An acceptor in a spherical valence band

The Luttinger parameters are γ₁ = 1 and γ₂ = γ₃ = 0.1. With spin-3/2 matrices J, in effective atomic units, H = 0.625p² − 0.1(p·J)² − 1/r. Enclose E, the lowest level with total angular momentum F = 3/2 and odd parity, in the 3D continuum.

Bounds are rounded outwards (lower ones down, upper ones up), and each ε up to which W ≥ 0 is proved is rounded down. Gaps and percentages come from the printed numbers.

The bands' inverse masses are 0.8 and 1.2. The kinetic energy is ½p·Gp for a 12×12 matrix G, whose symmetric choice has eigenvalues 0.6 (×4), 1.1 (×6) and 1.5 (×2). The momenta commute, so 0.2iε_abc J_c can be added to G_ab for free, which makes them 0.8 (×10) and 2 (×2).

The kinetic energy is at least 0.4p², and the sector's lowest Coulomb level has n = 2, so E ≥ −1/(2·0.8·2²) ≥ −0.1563. From above, the trial function r e^(−λr) with nℓ = 2p has ⟨H⟩ = 0.42λ² − 0.5λ, and λ = 0.6 gives E ≤ −0.1488.

To prove E ≥ ε, show that H − ε has no negative eigenvalue. For a share t of the kinetic energy, write H − ε = [t(p² + λ²)/2 − 1/r] + W. The bracket is diagonal in the Sturmians, which are Coulomb functions with the common exponent λ and ⟨1/r⟩ = 1. Its entries are tλn − 1, with n = radial nodes + ℓ + 1, so only the first few are negative. W is a sum of squares ‖Xψ‖². Projecting each Xψ on a few Sturmians can only lower it, and leaves a finite matrix (Bazley–Fox).

Take t = 0.79, λ = 0.63 and ε = −0.1568, so that W = ½p·(G − 0.79)p + 0.0000245. Drop the last term, which is positive. Let c₁ to c₈ be ψ's coefficients on (nℓ) = 2p, 3p, 4p, 4f, 5p, 5f, 6p, 6f. The bracket is nonnegative on all others, and on these it gives
  −0.0046c₁² + 0.4931c₂² + 0.9908c₃² + 0.9908c₄² + 1.4885c₅² + 1.4885c₆² + 1.9862c₇² + 1.9862c₈².
Projected on n ≤ 5, the term in p·(G − t)p adds
  0.03098(c₁ + (27/59)c₂ − (2√10/59)c₃ + 3.368c₄ − (5√5/59)c₅ + 1.489c₆ − (√35/59)c₇ + 0.6316c₈)²
  + 0.03604(c₂ + (13√10/90)c₃ − 0.2392c₄ − (5√5/27)c₅ + 3.253c₆ − (√35/27)c₇ + (2√210/21)c₈)²
  + 0.03413(c₃ − (4√21/35)c₄ + (2√2/39)c₅ − 0.05697c₆ − (5√14/39)c₇ + (60√21/91)c₈)²
  + 0.1026(c₄ + 0.3312c₆ − (1/95)c₈)²
  + 0.005654(c₅ − (6√21/35)c₆ + (2√7/7)c₇ − (9√42/35)c₈)²
  + 0.1089(c₆ + (√2/3)c₈)²
  + 0.001575(c₇)²
  + 0.08411(c₈)².
The sum has the diagonal 0.0264, 0.536, 1.03, 1.46, 1.50, 2.06, 2.00, 2.50. Eliminating c₈ down to c₁ gives the pivots 2.50, 2.00, 2.04, 1.50, 1.44, 1.03, 0.525, 0.018. With no negative pivots, E ≥ −0.1568.

Now every square is projected on n ≤ N + 1. The upper bound is Rayleigh–Ritz's on n ≤ N, with its own λ, and both are checked in interval arithmetic.
N | functions | λ | t | lower | upper | gap/binding | seconds, given λ
2 | 1 | 0.6 | 0.798 | −0.15192 | −0.1488 | 0.021 | 0.2
3 | 2 | 0.6 | 0.798 | −0.15143 | −0.1488 | 0.017 | 0.2
4 | 4 | 0.6 | 0.798 | −0.151286 | −0.151137 | 9.9e-4 | 0.2
6 | 8 | 0.6 | 0.798 | −0.151219 | −0.1511934 | 1.7e-4 | 0.1
8 | 12 | 0.6 | 0.798 | −0.1512051 | −0.1511972 | 5.2e-5 | 0.2
11 | 18 | 0.6 | 0.798 | −0.1512002 | −0.15119827 | 1.3e-5 | 0.2
15 | 26 | 0.6 | 0.798 | −0.15119888 | −0.15119839 | 3.2e-6 | 0.2
21 | 38 | 0.6 | 0.798 | −0.15119851 | −0.15119840 | 7.3e-7 | 0.2
The binding energy obeys 0.15119840 ≤ −E ≤ 0.15119851, and relative gaps use its lower end. The earlier lower bounds fall short of the best upper one by 3.4% (heaviest mass) and 3.7% (the worked projection).

At N = 11 and λ = 0.6, a small t leaves more Sturmians with tλn < 1, and a large t makes W ≥ 0 fail sooner:
t | 1/(tλ) | W ≥ 0 is proved up to ε = | lower
0.08 | 20.8 | −0.0144 | none found
0.2 | 8.33 | −0.0360 | −0.151278
0.4 | 4.17 | −0.0720 | −0.151234
0.79 | 2.11 | −0.1422 | −0.1512007
0.798 | 2.09 | −0.1437 | −0.1512002

The best Ritz function's moments (uncertified), with the first trial's in brackets, are ⟨1/r⟩ ≈ 0.302 (0.300), ⟨r⟩ ≈ 4.14 (4.17) and ⟨p²⟩ ≈ 0.370 (0.360). The weights of ℓ = 1 and 3 are 0.9914 and 0.0086.

Other levels, bounded the same way:
sector | level | lower | upper | level − E ≥ | ≤
F = 3/2, even | 1 | −0.51873 | −0.51871 | −0.36754 | −0.36751
F = 5/2, odd | 1 | −0.12569 | −0.12568 | 0.02550 | 0.02552
F = 5/2, even | 1 | −0.06645 | −0.06644 | 0.08474 | 0.08476

Varying a factor on γ₂ and γ₃:
factor | binding at least | at most
0.3 | 0.13149 | 0.13150
0.6 | 0.13906 | 0.13907
0.9 | 0.14791 | 0.14793
1 | 0.15119 | 0.15120